Stark shift of singlet HCBr at 40 kV/cm

Treat singlet HCBr as a rigid rotor with principal axes a, b and c, ignoring nuclear spin. Its calculated dipole (B3LYP/def2-TZVPPD) is 0.66 D along the a axis and 1.36 D along the b axis. With no angular momentum about the field, a state is a function of the field's direction n = (x, y, z) in the frame (a, b, c). In GHz, with its rounded rotational constants, a coupling of 0.5034 per D·kV/cm and L = −i n×∇ on the unit sphere,

H = 469.7 L_x² + 12.71 L_y² + 12.37 L_z² − 13.3x − 27.4y.

Bound its lowest eigenvalue E, and how well 40 kV/cm orients the dipole. All claims are about this model, not about experiment.

Bounds, including derived ones and any figure marked "at least", are rounded outwards (lower ones down, upper ones up), and the field term's minimum is rounded down. Gaps and percentages come from the printed bounds.

The field term alone gives E ≥ −30.4574. To use the kinetic energy, take Barta's bound E ≥ min Hψ/ψ with ψ = exp(k·n). The linear part of this local energy is (25.08k_x − 13.3)x + (482.07k_y − 27.4)y, when k_z = 0, and the rest is −469.7(n×k)_x² − 12.71(n×k)_y² − 12.37(n×k)_z². Cancelling the linear part, with k ≈ (0.53, 0.0568, 0), proves E ≥ −5.10. The better choice k = (0.42, 0.056, 0) has

Hψ/ψ ≈ −2.766x − 0.404y − 0.039x² + 0.582xy − 2.182y² − 3.715z².

Add 3.72(x² + y² + z² − 1), which is zero, and complete the squares:

3.681(x + 0.07903y − 0.3757)² + 1.515(y − 0.0612)² + 0.004977z² − 4.245.

Done in exact fractions, this gives E ≥ −4.25.

From above, k = (0.49, 0.057, 0) has |⟨n⟩| = coth 2|k| − 1/(2|k|) = 0.309331, with |k| = 0.493304, and energy (0.309331/0.493304)(12.54·0.49² + 241.035·0.057² − 13.3·0.49 − 27.4·0.057). Hence E ≤ −2.686.

For a convergent ladder, keep the spherical harmonics up to J, and within the rest replace the field term by its minimum, about −30.4574. That lowers H and leaves only shell J + 1 coupled; higher shells lie above 12.37(J + 2)(J + 3) − 30.4574. At J = 0 the coupled levels solve E = −13.3²/[3(−5.38 − E)] − 27.4²/[3(451.61 − E)], the rest of shell 1 lies at 451.95, and the bound is the least of all these.

J | lower | Ritz (upper) | gap/|E| | time
0 | −12 | 0 | 444% | 5 ms
1 | −2.725 | −2.643 | 3.0% | 5 ms
2 | −2.70064 | −2.70042 | 0.0081% | 6 ms
3 | −2.7006182 | −2.7006180 | 7.4×10⁻⁶% | 8 ms

So the exponentials miss E by 57% from below and 0.54% from above, and the ladder passes them at J = 1 and J = 2. Second-order perturbation theory, −(13.3²/25.08 + 27.4²/482.07)/3 = −2.870, is too low by at least 0.16. Harmonic libration about the field, with quanta 27.45 and 152.7, gives half their sum less 30.4574, or 59.618, too high by at least 62. Taken alone, the dipole along a gives [−2.2102, −2.2101] and the dipole along b gives [−0.51937, −0.51936]; their sum is too low by at least 0.028.

E is concave in the field, and its slope against the relative field is −√(13.3² + 27.4²)⟨cos⟩, for the angle between dipole and field. At 39.6 and 40.4 kV/cm it is at least −2.64976 and −2.75189, against at most −2.70061 midway. So (−2.64976 + 2.70061)/0.01 ≤ √(13.3² + 27.4²)⟨cos⟩ ≤ (−2.70061 + 2.75189)/0.01, and for singlet HCBr ⟨cos⟩ lies in [0.1669, 0.1684]. The last Ritz state has ⟨n⟩ = (0.31, 0.036, 0), uncertified, for a dipole along (0.437, 0.9, 0). The next eigenvalue of this H, 25.08 above E without a field, lies in [26.01580, 26.01583] by the last row's matrices, which is 28.7164 to 28.7165 above it.

Gaps and ratios use the printed bounds unless stated. Intermediate decimals and uncertified values are each rounded from full precision, but the libration estimate uses the printed ones. The comparisons with E use the table's best bounds, which are tighter than the worked exponentials'.